Blume–Emery–Griffiths model on the trellis lattice, with J₁, J₂, J₂′, K₁, h and D

The infinite trellis lattice has sites (0,0), (0,1), repeated with periods (2,0) and (1,2), with metric R² = x² + 3y². Each site has a spin S = 0 or ±1, and H = Σ J SᵢSⱼ + Σ K Sᵢ²Sⱼ² + Σ D Sᵢ² − Σ h Sᵢ, counting each pair once, with couplings labelled by symmetry class.

class | R² | example | pairs per site
1 | 3 | (0,0) to (0,1) | 1/2
2 | 4 | (1,−1) to (0,0) | 1
2′ | 4 | (0,0) to (2,0) | 1

Bound the ground-state energy per site, E₀, for (J₁, J₂, J₂′, K₁, h, D) = (−12, 6, 4, 12, 19, 10), (8, 7, 3, 5, 2, 5), (4, −3, 3, 3, 2, 3) and (3, 3, 1, 1, 4, 2).

With spatial averages M = ⟨S⟩, Q = ⟨S²⟩, C = ⟨SᵢSⱼ⟩ and X = ⟨Sᵢ²Sⱼ²⟩, the energy per site is E = (1/2)J₁C₁ + J₂C₂ + J₂′C₂′ + (1/2)K₁X₁ − hM + DQ. An inequality that holds in every state of a small cluster can be averaged over all the cluster's symmetry images. That makes it a linear constraint on these moments in any configuration, periodic or not. Below, a, b, c, … are the values on a cluster's sites, in order, and brackets give the classes of their pairs. Each step adds a constraint that the last optimum violates, and minimizes E again. The steps were picked from a wider search, with the final certificate known.

For (−12, 6, 4, 12, 19, 10), E = −19M + 10Q − 6C₁ + 6C₂ + 4C₂′ + 6X₁. Term by term, E ≥ −35 at the moments (M, Q, C₁, C₂, C₂′, X₁) = (1, 0, 1, −1, −1, 0).
On the site a (0,0), the integer N = a has ⟨N⟩ = M and ⟨N²⟩ = Q, so N(N−1) ≥ 0 gives L₁ = −M + Q ≥ 0. It was −1 at the last optimum; now linear programming gives E ≥ −25 at (1, 1, 1, −1, −1, 0).
On (1,−1), (0,0) [in class 2], (a+b−1)(a+b−2) ≥ 0 gives L₂ = 1 − 3M + Q + C₂ ≥ 0. It was −2; now E ≥ −16 at (0, 0, 1, −1, −1, 0).
On (0,0), (2,0) [in class 2′], (a+b)(a+b−1) ≥ 0 gives L₃ = −M + Q + C₂′ ≥ 0. It was −1; now E ≥ −12 at (0, 0, 1, −1, 0, 0).
On the sites of L₂, (a+b)(a+b−1) ≥ 0 gives L₄ = −M + Q + C₂ ≥ 0. It was −1; now E ≥ −21/2 at (1/2, 1/2, 1, 0, 0, 0).
On (0,0), (0,1) [in class 1], −ab + a²b² ≥ 0 in all 3² states, so L₅ = −C₁ + X₁ ≥ 0. It was −1; now E ≥ −9/2 at (1/2, 1/2, 1, 0, 0, 1).
On the equilateral triangle a (1,−1), b (0,0), c (2,0) [ab, ac in class 2; bc in 2′], (a+b+c−1)(a+b+c−2) ≥ 0 gives L₆ = 2 − 9M + 3Q + 4C₂ + 2C₂′ ≥ 0. It was −1; now E ≥ −3 at (1, 1, 1, 1, 0, 1).
The certificate is E + 3 = (9/2)L₁ + L₃ + 6L₅ + (3/2)L₆, in which no term is negative. From above, a search of periodic cells suggests S = +1 where 2x − y ≡ 0, 3 mod 8; otherwise S = 0 (4-site cell). Per cell SᵢSⱼ sums to 0 over 2, 1 over 4 and 0 over 4 pairs, and the moments are (1/2, 1/2, 0, 1/4, 0, 0), so E₀ = −3.
Relative to the ordering energy (a uniformly random configuration’s energy minus this one’s), 28/3 + 3 = 37/3, the gap went 259%, 178%, 105%, 73%, 61%, 12%, 0, and dropping one constraint reopens it to 12% (L₁), 8.1% (L₃), 49% (L₅) or 12% (L₆). The simpler choice of S = +1 where y ≡ 1 mod 2; otherwise S = 0 (2-site cell) has moments (1/2, 1/2, 0, 0, 1/2, 0), so the certificate's nonzero term is L₃ = 1/2, and it lies 1/2 above the lower bound.

For (8, 7, 3, 5, 2, 5), E = −2M + 5Q + 4C₁ + 7C₂ + 3C₂′ + (5/2)X₁. With L₁ to L₆, E ≥ −12 at (−1, 0, −1, −1, −1, 0).
On the sites of L₃, (a+b)(a+b+1) ≥ 0 gives L₇ = M + Q + C₂′ ≥ 0. It was −2; now E ≥ −87/10 at (−1/10, 9/10, −1, −1, −4/5, 0).
On the sites of L₅, ab + a²b² ≥ 0 in all 3² states, so L₈ = C₁ + X₁ ≥ 0. It was −1; now E ≥ −31/5 at (−1/10, 9/10, −1, −1, −4/5, 1).
On the sites of L₆, (a+b+c)(a+b+c−1) ≥ 0 gives L₉ = −3M + 3Q + 4C₂ + 2C₂′ ≥ 0. It was −13/5; now E ≥ −17/4 at (−3/4, 1/4, −1, −1, 1/2, 1).
On the sites of L₅, (a+b)(a+b+1) ≥ 0 gives L₁₀ = M + Q + C₁ ≥ 0. It was −3/2; now E ≥ −13/5 at (−3/5, 1, −2/5, −1, −2/5, 2/5).
On the sites of L₆, ab + ac + bc ≥ −1 in all 3³ states, so L₁₁ = 1 + 2C₂ + C₂′ ≥ 0. It was −7/5; now E ≥ −4/3 at (1/6, 5/6, −1, −2/3, 1/3, 1).
On the sites of L₅, (a+b)(a+b−1) ≥ 0 gives L₁₂ = −M + Q + C₁ ≥ 0. It was −1/3, but (0, 2/3, −2/3, −2/3, 1/3, 2/3) still reaches −4/3.
On the sites of L₆, 2a² + b² + c² + 3ab + 3ac + 2bc ≥ 0 in all 3³ states, so L₁₃ = 2Q + 3C₂ + C₂′ ≥ 0. It was −1/3; now E ≥ −1 at (0, 2/3, −2/3, −1/3, −1/3, 2/3).
The certificate is E + 1 = (5/2)L₈ + (1/2)L₉ + (1/2)L₁₀ + L₁₁ + L₁₂ + L₁₃. Take S = −1 where x + 3y ≡ 0, 1 mod 6; S = +1 for 3, 4; otherwise S = 0 (12-site cell). Per cell SᵢSⱼ sums to −4 over 6, −4 over 12 and −4 over 12 pairs, which matches the optimum, so E₀ = −1.
Relative to the ordering energy, 40/9 + 1 = 49/9, the gap went 202%, 141%, 96%, 60%, 29%, 6.1%, 6.1%, 0, and dropping one constraint reopens it to 37% (L₈), 2.6% (L₉), 1.0% (L₁₀), 9.2% (L₁₁), 6.1% (L₁₂) or 6.1% (L₁₃). For general couplings the multipliers are K₁/2 on L₈, (8J₂′ + K₁ + 2D − J₁ − 4J₂)/6 on L₉, (4J₂′ + D − 2J₂ − h)/2 on L₁₀, (J₁ + J₂ + J₂′ − K₁ − 2D)/3 on L₁₁, (J₁ + 2J₂ − 4J₂′ − K₁ + h − D)/2 on L₁₂ and J₂ − 2J₂′ on L₁₃. Varying K₁ alone, the proof holds for 2 ≤ K₁ ≤ 7. Below 2 the structure is beaten by S = −1 where y ≡ 1 mod 2; otherwise S = +1 (2-site cell), with moments (0, 1, −1, −1, 1, 1).

For (4, −3, 3, 3, 2, 3), E = −2M + 3Q + 2C₁ − 3C₂ + 3C₂′ + (3/2)X₁. With L₁ to L₁₃, E ≥ −7/2 at (0, 1, −1, 1, −1, 1).
On the sites of L₆, (b+c−a)(b+c−a−1) ≥ 0 gives L₁₄ = −M + 3Q − 4C₂ + 2C₂′ ≥ 0. It was −3; now E ≥ −5/4 at (0, 1, −1, 1/4, −1, 1).
On the sites of L₆, b² + c² − ab − ac + 2bc ≥ 0 in all 3³ states, so L₁₅ = Q − C₂ + C₂′ ≥ 0. It was −1/4; now E ≥ −1 at (1/3, 1, −2/3, 1/3, −2/3, 2/3).
On a (−1,−1), b (1,−1), c (−2,0), d (0,0), e (2,0), add these lines, whose means follow the arrows:
  −(c + e) − 2d → −4M
  2d² + a² + b² → 4Q
  −(ac + be) − 2(ad + bd) → −6C₂
  2(ab + cd + de) → 6C₂′
Over 3⁵ states the least sum is −2, so L₁₆ = 1 − 2M + 2Q − 3C₂ + 3C₂′ ≥ 0. It was −2/3; now E ≥ −3/5 at (1/5, 3/5, −2/5, 1/5, −2/5, 2/5).
The certificate is E + 3/5 = (1/5)L₃ + (3/2)L₈ + (1/2)L₁₂ + (1/10)L₁₄ + (4/5)L₁₅ + (3/5)L₁₆. Take S = −1 where 4x + y ≡ 0, 9 mod 10; S = +1 for 1, 2, 7, 8; otherwise S = 0 (10-site cell). Per cell SᵢSⱼ sums to −2 over 5, 2 over 10 and −4 over 10 pairs, which matches the optimum, so E₀ = −3/5.
Relative to the ordering energy, 8/3 + 3/5 = 49/15, the gap went 89%, 20%, 12%, 0, and dropping one constraint reopens it to 1.3% (L₃), 43% (L₈), 8.4% (L₁₂), 2.0% (L₁₄), 3.5% (L₁₅) or 12% (L₁₆). As C₂′ = −2/5 − (1/5)L₃ − (3/5)L₁₄ + (6/5)L₁₅ + (2/5)L₁₆, any configuration within ε of E₀ has −2/5 − 6ε ≤ C₂′ ≤ −2/5 + (3/2)ε.

For (3, 3, 1, 1, 4, 2), E = −4M + 2Q + (3/2)C₁ + 3C₂ + C₂′ + (1/2)X₁. With L₁ to L₁₆, E ≥ −5/3 at (1/3, 1, −2/3, −2/3, 1/3, 2/3).
On the sites of L₅, −a² − b² + a²b² ≥ −1 in all 3² states, so L₁₇ = 1 − 2Q + X₁ ≥ 0. It was −1/3; now E ≥ −3/2 at (1/3, 1, −2/3, −2/3, 1/3, 1).
On the sites of L₅, −a − b + a² + b² + ab − a²b² ≥ 0 in all 3² states, so L₁₈ = −2M + 2Q + C₁ − X₁ ≥ 0. It was −1/3; now E ≥ −4/3 at (1/6, 5/6, −2/3, −2/3, 1/3, 2/3).
On the sites of L₆, (2a+b+c)(2a+b+c−1) ≥ 0 gives L₁₉ = −2M + 3Q + 4C₂ + C₂′ ≥ 0. It was −1/6; now E ≥ −5/4 at (1/4, 3/4, −1/2, −1/2, 1/4, 1/2).
On the sites of L₆, −2a − b − c + 2a² + 2ab + 2ac + bc ≥ −1 in all 3³ states, so L₂₀ = 1 − 4M + 2Q + 4C₂ + C₂′ ≥ 0. It was −1/4; now E ≥ −7/6 at (1/6, 5/6, −2/3, −1/2, 0, 2/3).
On the sites of L₁₆, add:
  −(c + e) − 2(a + b + d) → −8M
  2(a² + b² + d²) → 6Q
  4(ad + bd) + 2(ac + be) → 12C₂
  2ab + cd + de → 4C₂′
Over 3⁵ states the least sum is −2, so L₂₁ = 1 − 4M + 3Q + 6C₂ + 2C₂′ ≥ 0. It was −1/6; now E ≥ −9/8 at (1/4, 3/4, −1/2, −3/8, 0, 1/2).
The certificate is E + 9/8 = (1/8)L₉ + (11/8)L₁₂ + (5/8)L₁₇ + (1/8)L₁₈ + (1/4)L₂₀ + (1/4)L₂₁. Take S = −1 where 2x − y ≡ 0, 11 mod 16; S = 0 for 4, 7; otherwise S = +1 (8-site cell). Per cell SᵢSⱼ sums to −2 over 4, −3 over 8 and 0 over 8 pairs, which matches the optimum, so E₀ = −9/8.
Relative to the ordering energy, 14/9 + 9/8 = 193/72, the gap went 20%, 14%, 7.8%, 4.7%, 1.6%, 0, and dropping one constraint reopens it to 0.93% (L₉), 7.8% (L₁₇), 1.6% (L₁₈), 1.6% (L₂₀) or 1.6% (L₂₁). Dropping just L₁₂ costs nothing. For general couplings the multipliers are (8J₂′ + 2K₁ + 2h + 2D − 2J₁ − 5J₂)/8 on L₉, (2J₁ + J₂ − 8J₂′ + 6K₁ − 2h + 6D)/8 on L₁₂, (2J₁ − J₂ + 8J₂′ − 2K₁ + 2h − 6D)/8 on L₁₇, (2J₁ − J₂ + 8J₂′ − 6K₁ + 2h − 6D)/8 on L₁₈, (2K₁ + 2h + 2D − 2J₁ − J₂ − 4J₂′)/4 on L₂₀ and (2J₁ + 3J₂ − 2K₁ − 2h − 2D)/4 on L₂₁. Varying h alone, the proof holds for 7/2 ≤ h ≤ 9/2. Below 7/2 the structure is beaten by S = −1 where y ≡ 1 mod 2; otherwise S = +1 (2-site cell), with moments (0, 1, −1, −1, 1, 1).

The searches whose results were kept took 0.4 s.